A particle on a graph of seven sites and ten bonds with two leads

A particle hops with amplitude −1 along the bonds 1–2, 1–3, 2–4, 2–5, 3–4, 3–5, 3–6, 4–6, 5–6, 6–7, and along semi-infinite chains: one at site 1 and one at site 6. The graph's sites have energies ε, and the chains' sites 0. Is the bottom of the spectrum, E₀, a bound state below the band edge −2?
  (a) ε = (−1, 0, −1, 1, 1, 1, 0)
  (b) ε = (−1, 0, −1, 0, 0, 0, −1)
  (c) ε = (0, 0, 0, 0, 0, 0, 0)
  (d) ε = (0, 0, 0, 0, 0, 0, 1)

Bounds are rounded outwards (lower ones down, upper ones up). Percentages come from the rounded numbers as printed.

(a) No hopping is positive, so for any positive ψ, H minus the ratios Hψ/ψ is a sum of squares. The least ratio is therefore a lower bound, even if ψ is not normalizable. Let ψ change by a factor x with each step out along a chain, where the ratio is then −x − 1/x. With x = 1/3 and ψ = (14, 10, 18, 9, 9, 10, 3), Hψ on the graph is
  −14 − 10 − 18 − 14/3 = −140/3, −14 − 9 − 9 = −32, −18 − 14 − 9 − 9 − 10 = −60, 9 − 10 − 18 − 10 = −29, 9 − 10 − 18 − 10 = −29, 10 − 18 − 9 − 9 − 3 − 10/3 = −97/3, −10
The least ratio is −10/3 there and −10/3 outside, so E₀ ≥ −10/3 ≥ −3.3334.

For an upper bound, take x = 1/3 and ψ = (6, 4, 8, 4, 4, 4, 1). A chain at site i has the amplitudes ψᵢx, ψᵢx², …, which add ψᵢ²x²/(1 − x²) to the squared norm and −2ψᵢ²x/(1 − x²) to the energy. Over the chains Σψᵢ² = 52, so ⟨H⟩ = [−2(24 + 48 + 16 + 16 + 32 + 32 + 32 + 16 + 16 + 4) − 36 − 64 + 16 + 16 + 16 − 52·(3/4)]/[165 + 52·(1/8)] = −1126/343 ≤ −3.2827. As that is below −2, the particle binds.

Hence −3.3334 ≤ E₀ ≤ −3.2827, a gap of 4.0% of the trial state's binding energy (3.2827 − 2 = 1.2827). Numerically (uncertified) E₀ ≈ −3.2899, so the lower bound has 86% of the slack.

(b) With x = 3/10 and ψ = (19, 15, 29, 18, 18, 22, 9), Hψ is
  −19 − 15 − 29 − 57/10 = −687/10, −19 − 18 − 18 = −55, −29 − 19 − 18 − 18 − 22 = −106, −15 − 29 − 22 = −66, −15 − 29 − 22 = −66, −29 − 18 − 18 − 9 − 33/5 = −403/5, −9 − 22 = −31
The least ratio is −11/3 there and −109/30 outside, so E₀ ≥ −11/3 ≥ −3.6667.

For an upper bound, take x = 1/3 and ψ = (5, 4, 8, 5, 5, 6, 2). Over the chains Σψᵢ² = 61, so ⟨H⟩ = [−2(20 + 40 + 20 + 20 + 40 + 40 + 48 + 30 + 30 + 12) − 25 − 64 − 4 − 61·(3/4)]/[195 + 61·(1/8)] = −5910/1621 ≤ −3.6458. As that is below −2, the particle binds.

Hence −3.6667 ≤ E₀ ≤ −3.6458, a gap of 1.3% of the trial state's binding energy (3.6458 − 2 = 1.6458). Numerically E₀ ≈ −3.6488, so the lower bound has 86% of the slack.

(c) With x = 3/8 and ψ = (17, 20, 29, 24, 24, 30, 10), Hψ is
  −20 − 29 − 51/8 = −443/8, −17 − 24 − 24 = −65, −17 − 24 − 24 − 30 = −95, −20 − 29 − 30 = −79, −20 − 29 − 30 = −79, −29 − 24 − 24 − 10 − 45/4 = −393/4, −30
The least ratio is −79/24 there and −73/24 outside, so E₀ ≥ −79/24 ≥ −3.2917.

For an upper bound, take x = 1/3 and ψ = (4, 5, 7, 6, 6, 7, 2). Over the chains Σψᵢ² = 65, so ⟨H⟩ = [−2(20 + 28 + 30 + 30 + 42 + 42 + 49 + 42 + 42 + 14) − 65·(3/4)]/[215 + 65·(1/8)] = −114/35 ≤ −3.2571. As that is below −2, the particle binds.

Hence −3.2917 ≤ E₀ ≤ −3.2571, a gap of 2.8% of the trial state's binding energy (3.2571 − 2 = 1.2571). Numerically E₀ ≈ −3.2593, so the lower bound has 94% of the slack.

(d) With x = 4/11 and ψ = (17, 20, 29, 24, 24, 29, 7), Hψ is
  −20 − 29 − 68/11 = −607/11, −17 − 24 − 24 = −65, −17 − 24 − 24 − 29 = −94, −20 − 29 − 29 = −78, −20 − 29 − 29 = −78, −29 − 24 − 24 − 7 − 116/11 = −1040/11, 7 − 29 = −22
The least ratio is −1040/319 there and −137/44 outside, so E₀ ≥ −1040/319 ≥ −3.2602.

For an upper bound, take x = 1/3 and ψ = (4, 5, 7, 6, 6, 7, 2). Over the chains Σψᵢ² = 65, so ⟨H⟩ = [−2(20 + 28 + 30 + 30 + 42 + 42 + 49 + 42 + 42 + 14) + 4 − 65·(3/4)]/[215 + 65·(1/8)] = −826/255 ≤ −3.2392. As that is below −2, the particle binds.

Hence −3.2602 ≤ E₀ ≤ −3.2392, a gap of 1.7% of the trial state's binding energy (3.2392 − 2 = 1.2392). Numerically E₀ ≈ −3.2428, so the lower bound has 83% of the slack.